The saturation field of the periodic Anderson model on the checkerboard lattice

Spin-½ electrons move on an infinite two-dimensional lattice with sites A and B in each cell. Each site i also has a second orbital, labelled i′. Each cell's bonds, with the far end's cell offset in brackets, are of two types:
  α (sides): A–B, A–B(1,0), B–A(0,1), A–B(1,−1)
  β (diagonals): A–A(1,0), B–B(0,1)
Each site has six bonds.

  H = −Σ_bonds t T_ij + Σ_sites [U₂ d_i′ + ε′ n_i′ − v T_ii′],

with T_ij = Σ_σ (c†_iσ c_jσ + h.c.), n_i = n_i↑ + n_i↓ and d_i = n_i↑ n_i↓. Here t = 1, U₂ = 6, ε′ = −3 and v = 2. There are n = 2 electrons per site, or 4 per cell. A field adds −ω times the total Sᶻ. What is the least ω = ω_c at which the state with all spins up is a ground state?

Bounds are rounded outwards (lower ones down, upper ones up), and Lanczos's values of Δ up. Percentages come from the printed bounds.

A lower bound on ω_c. The polarized state cannot hop, and is an eigenstate of H with energy −3 per site. If one flipped spin changes H by Δ, a dilute gas of them wins for ω < −Δ. Apply S⁻_A − S⁻_B, summed over the cells R with phase exp(ik·R) at k = (0, 0). Lanczos's recursion from this state has the diagonal elements 0, 1, 0.8125, ≈2.1029, ≈1.0913 and squared couplings 24, 32, 18757/768, ≈32.548. Numbers marked ≈ are rounded from exact fractions, which the later steps use. Two vectors give Δ = 0.5 − √(0.25 + 24) ≤ −4.4244, and further ones −6.7677, −7.5945 and −8.0890.
A larger basis has every configuration, up to translation, that H reaches in a few steps from a flip within one site. With 152 of them, the lowest Δ is about −8.035 at k = (0, 0), −7.992 at (0, π/2), −7.905 at (0, π), −7.999 at (π/3, π/3), −7.867 at (2π/3, 2π/3), −7.847 at (π, π/2) and −7.711 at (π, π). At k = (0, 0) the proved bounds are:
steps | configurations | ω_c is at least
1 | 44 | 6.2162
2 | 152 | 8.0351
3 | 328 | 8.5338
4 | 568 | 8.7500
5 | 872 | 8.8653
The flip can also fall apart. A hole at k = (0, 0) changes H by at most −2.7015, and a distant down electron at k = (0, 0) by at most −6.4244, so ω_c ≥ 9.1259, which is better.

An upper bound. Spread the terms of one cell of H − ωSᶻ − μ Σ (n_i + n_i′) over equivalent places in a cluster operator h, or in several (I, II, …). The whole is then a positive sum of symmetric copies of these, so if all spins up is lowest in each, it is an exact ground state. The table has the least ω for which this was proved, with each type of term's total shared equally and with the shares optimized. In equal sharing, each of several clusters counts once for every symmetric copy that it has per cell. All sites are equivalent. Sites are named by position, so B10 is site B of cell (1,0).
row | sites | bonds | equal weights | optimized | excess over 9.1259 | seconds
(a) | A00 B00; A00 A10 | 1α; 1β | 12.858 | 12.858 | 41% | 0.2
(b) | A01 B10 A11 | 2α 1β | 10.042 | 10.042 | 10% | 0.4
(c) | A01 B10 A11 B11 | 4α 2β | 9.139 | 9.139 | 0.14% | 6

Row (a), with sites numbered from 1 as listed, has bonds α 12 in I and β 12 in II. At ω = 12.86 and μ = 0, take
  h on I = −2.667(T_11′ + T_22′)/2 − 4 T_12 + 8(d_1′ + d_2′)/2 − 4(n_1′ + n_2′)/2 − 17.147(Sᶻ_1 + Sᶻ_2)/2 − 17.147(Sᶻ_1′ + Sᶻ_2′)/2.
  h on II = −1.333(T_11′ + T_22′)/2 − 2 T_12 + 4(d_1′ + d_2′)/2 − 2(n_1′ + n_2′)/2 − 8.573(Sᶻ_1 + Sᶻ_2)/2 − 8.573(Sᶻ_1′ + Sᶻ_2′)/2.
All spins up has −21.147 and −10.573. With Sᶻ lower by ½, 1, 3/2, … the lowest levels exceed that by about 0.004, 0.002, 5.47, 8.42, 14.04, 17.15, 25.72, 34.29 on I; 0.002, 0.0009, 2.73, 4.21, 7.02, 8.57, 12.86, 17.15 on II. So ω_c ≤ 12.86. The table's 12.858 has a separate certificate, not shown, with less rounded coefficients.

Row (b) has bonds α 12 23, β 13. At ω = 10.05 and μ = −1.404, take
  h = −2.667(T_11′ + T_33′)/2 − 1.333 T_22′ − 4(T_12 + T_23)/2 − 2 T_13 + 8(d_1′ + d_3′)/2 + 4 d_2′ − 2.128(n_1′ + n_3′)/2 − 1.064 n_2′ + 1.872(n_1 + n_3)/2 + 0.936 n_2 − 13.4(Sᶻ_1 + Sᶻ_3)/2 − 6.7 Sᶻ_2 − 13.4(Sᶻ_1′ + Sᶻ_3′)/2 − 6.7 Sᶻ_2′.
All spins up has −20.484. The levels exceed that by about 0.003, 0.005, 0.008, 3.65, 6.51, 10.35, 13.21, 17.05, 20.11, 26.81, 33.50, 40.20. So ω_c ≤ 10.05. The table's 10.042 has a separate certificate.

Row (c) has bonds α 12 14 23 34, β 13 24. At ω = 9.14 and μ = −1.855, take
  h = −4(T_11′ + T_22′ + T_33′ + T_44′)/4 − 4(T_12 + T_14 + T_23 + T_34)/4 − 2(T_13 + T_24)/2 + 12(d_1′ + d_2′ + d_3′ + d_4′)/4 − 2.29(n_1′ + n_2′ + n_3′ + n_4′)/4 + 3.71(n_1 + n_2 + n_3 + n_4)/4 − 18.28(Sᶻ_1 + Sᶻ_2 + Sᶻ_3 + Sᶻ_4)/4 − 18.28(Sᶻ_1′ + Sᶻ_2′ + Sᶻ_3′ + Sᶻ_4′)/4.
All spins up has −16.86. The levels exceed that by about 0.0003, 0.001, 0.002, 0.002, 2.30, 4.41, 6.87, 8.93, 11.44, 13.55, 16.01, 18.28, 22.85, 27.42, 31.99, 36.56. So ω_c ≤ 9.14. The table's 9.139 has a separate certificate.

Result: 9.1259 ≤ ω_c ≤ 9.139. So no larger complex can lie more than 0.0131 per flip below the best of the trial states. The upper bound comes from the separate certificate for row (c).